Bounds on the magnetization curve of the spin-3/2 Heisenberg antiferromagnet on the rutile net, J = (1, 1)

Spins 3/2 sit on the infinite rutile net (six- and three-coordinated sites). Its 3D cell has six sites (A1, A2, B1 to B4), and B3(−1,1,0) is B3 shifted by (−1,1,0) cells. Each cell's twelve bonds form two symmetry classes:
class 1, J₁ = 1: A1–B1, A1–B4, A2–B2, A2–B3(−1,1,0) (making three-site paths)
class 2, J₂ = 1: A1–B2, A1–B2(0,0,−1), A1–B3, A1–B3(0,0,−1), A2–B1(−1,0,0), A2–B1(−1,0,1), A2–B4(0,1,0), A2–B4(0,1,1) (making one-dimensional strands)
H = Σ J Sᵢ·Sⱼ − h Σ Sᶻᵢ counts each bond once, with ħ = 1. Bound the ground-state energy per site e at every h ≥ 0, and the field h* at which all spins become polarized.

Decimal bounds and ranges are rounded outwards (lower ends down, upper ends up). Gaps come from the rounded bounds.

Let c₁, c₂ be the mean of ⟨S·S⟩ over each class, and m that of ⟨Sᶻ⟩, which by site letter is m = (1/3)m(A) + (2/3)m(B). Then e = (2/3)c₁ + (4/3)c₂ − hm. A piece with total spin T has Tᶻ ≤ T, so any rising line under its levels, plotted against T, is an operator inequality in Tᶻ. Averaged over the piece's symmetry copies, it holds for these means in any state. S₁, S₂, … are a piece's spins as listed, and a sum of spins shares its letter with its quantum number.

The bond A1–B1 has levels −15/4, −11/4, −3/4, 9/4 at T = 0, 1, 2, 3, so c₁ ≥ max[−15/4, m(A) + m(B) − 15/4, 2m(A) + 2m(B) − 19/4, 3m(A) + 3m(B) − 27/4].
The bond A1–B2 likewise gives c₂ ≥ max[−15/4, m(A) + m(B) − 15/4, 2m(A) + 2m(B) − 19/4, 3m(A) + 3m(B) − 27/4].
(a) On the four-arm star {A1, B2, B3, B2(0,0,−1), B3(0,0,−1)}, K = S₂+S₃+S₄+S₅ and T = S₁+K give S₁·K = (1/2)T(T+1) − (1/2)K(K+1) − 15/8. Its lowest level for each T is −9/2, −6, −15/2, −9, −21/2, −5, 3/2, 9 at T = 1/2, 3/2, 5/2, 7/2, 9/2, 11/2, 13/2, 15/2, and Tᶻ averages to m(A) + 4m(B). So
  4c₂ ≥ max[−21/2, (11/2)m(A) + 22m(B) − 141/4, (13/2)m(A) + 26m(B) − 163/4, (15/2)m(A) + 30m(B) − 189/4].
(b) On the two-arm star {A1, B1, B4}, K = S₂+S₃ and T = S₁+K give S₁·K = (1/2)T(T+1) − (1/2)K(K+1) − 15/8. Its lowest level for each T is −9/2, −6, −7/2, 0, 9/2 at T = 1/2, 3/2, 5/2, 7/2, 9/2, and Tᶻ averages to m(A) + 2m(B). So
  2c₁ ≥ max[−6, (5/2)m(A) + 5m(B) − 39/4, (7/2)m(A) + 7m(B) − 49/4, (9/2)m(A) + 9m(B) − 63/4].
(c) On the square {A1, A1(0,0,1), B2, B3} (opposite corners first), K = S₁+S₂, L = S₃+S₄ and T = K+L give K·L = (1/2)T(T+1) − (1/2)L(L+1) − (1/2)K(K+1). Its lowest level for each T is −12, −11, −9, −6, −2, 3, 9 at T = 0, 1, 2, 3, 4, 5, 6, and Tᶻ averages to 2m(A) + 2m(B). So
  4c₂ ≥ max[−12, 2m(A) + 2m(B) − 12, 4m(A) + 4m(B) − 13, 6m(A) + 6m(B) − 15, 8m(A) + 8m(B) − 18, 10m(A) + 10m(B) − 22, 12m(A) + 12m(B) − 27].
(d) On the six-arm star {A1, B1, B2, B3, B4, B2(0,0,−1), B3(0,0,−1)}, K = S₂+…+S₇ and T = S₁+K give S₁·K = (1/2)T(T+1) − (1/2)K(K+1) − 15/8. Its lowest level for each T is −9/2, −6, −15/2, −9, −21/2, −12, −27/2, −15, −13/2, 3, 27/2 at T = 1/2, 3/2, 5/2, 7/2, 9/2, 11/2, 13/2, 15/2, 17/2, 19/2, 21/2, and Tᶻ averages to m(A) + 6m(B). So
  2c₁ + 4c₂ ≥ max[−15, (17/2)m(A) + 51m(B) − 315/4, (19/2)m(A) + 57m(B) − 349/4, (21/2)m(A) + 63m(B) − 387/4].

Minimizing e under these, with c₁ ≤ 9/4, c₂ ≤ 9/4, |m(A)| ≤ 3/2 and |m(B)| ≤ 3/2, gives a broken line:
h | optimal c₁, c₂ | optimal m(A), m(B) | e ≥
0 to 69/10 | −496/207, −2113/828 | −27/46, 266/207 | −5 − (821/1242)h
69/10 to 283/34 | −271/132, −9/4 | −17/66, 83/66 | −865/198 − (149/198)h
283/34 to 317/34 | −7/4, −129/68 | −1/34, 43/34 | −377/102 − (5/6)h
317/34 to 397/38 | −14/11, −3/2 | 5/22, 14/11 | −94/33 − (61/66)h
397/38 to 153/14 | −49/48, −5/4 | 1/3, 31/24 | −169/72 − (35/36)h
153/14 to 551/46 | −49/156, −1/2 | 53/78, 103/78 | −205/234 − (259/234)h
551/46 to 597/46 | 0, −11/92 | 37/46, 31/23 | −11/69 − (7/6)h
597/46 to 27/2 | 21/40, 3/8 | 29/30, 83/60 | 17/20 − (56/45)h
27/2 to 29/2 | 9/10, 3/4 | 11/10, 7/5 | 8/5 − (13/10)h
above 29/2 | 9/4, 9/4 | 3/2, 3/2 | 9/2 − (3/2)h
As e is concave in h, and its slope is at least −3/2, only the corners need proof, each by a positive combination of the inequalities. For example:
  h = 0: e = (2/3)(c₁ + 2c₂) ≥ −5
  h = 153/14: e = (4/63)(8c₂ − 13m(A) − 52m(B)) + (1/6)(4c₁ − 7m(A) − 14m(B)) + (52/63)(c₂ − 2m(A) − 2m(B)) ≥ −326/63 − 49/12 − 26/7 = −467/36
  h = 29/2: e = (20/27)(c₂ − 3m(A) − 3m(B)) + (2/27)(8c₂ − 15m(A) − 60m(B)) + (1/6)(4c₁ − 9m(A) − 18m(B)) ≥ −5 − 7 − 21/4 = −69/4

Trial states give upper bounds. In the cone state the spins have azimuth 0° at A1, 0° at A2, 180° at B1, 180° at B2, 180° at B3, 180° at B4 in every cell, and one polar angle θ. So e ≤ −(9/2) sin²θ + (9/2) cos²θ − (3/2)h cos θ, which is least at cos θ = (1/12)h, up to 1.
State 1 has A1 and A2 down and the rest up: c₁ = −9/4, c₂ = −9/4 and m = 1/2, so e ≤ −9/2 − (1/2)h.
State 2 has all spins up: c₁ = 9/4, c₂ = 9/4 and m = 3/2, so e ≤ 9/2 − (3/2)h.

The pieces are added one at a time below. Gaps are relative to 4.500, the size of the trial energy at h = 0. The last column is what the inequalities allow once e is at most the trial energy, before that is rounded.
h | e ≥ from bonds | with (a) | with (b) | with (c) | with (d) | e ≤ | gap | m over its saturated value
0 | −7.500 | −6.000 | −5.500 | −5.500 | −5.000 | −4.500 (state 1) | 11% | ≤ 0.49
2.5 | −8.750 | −7.250 | −6.750 | −6.750 | −6.653 | −5.750 (state 1) | 20% | 0.20 to 0.56
5 | −10.000 | −8.945 | −8.591 | −8.348 | −8.306 | −7.000 (state 1) | 29% | 0.26 to 0.68
7.5 | −11.750 | −10.771 | −10.431 | −10.013 | −10.013 | −8.250 (state 1) | 39% | 0.28 to 0.86
10 | −13.834 | −12.612 | −12.325 | −12.091 | −12.091 | −10.750 (cone) | 30% | 0.38 to 0.97
12.5 | −16.084 | −15.122 | −14.892 | −14.743 | −14.743 | −14.250 (state 2) | 11% | 0.58 to 1.00

Above h = 29/2 the lower bound equals the polarized state's energy, so h* ≤ 29/2. The cone is lower than that state up to h = 12. Small tilts εu, with u = 2, 2, −1, −1, −1, −1 on A1, A2, B1, B2, B3, B4, do better. As Σ(uᵢ − uⱼ)² is 36 and 72 by class, they change a cell's energy by ε²/2 times hΣSᵢuᵢ² − ΣJSᵢSⱼ(uᵢ − uⱼ)² = 18h − 243, which is negative for h < 27/2. So 13.500 ≤ h* ≤ 14.500.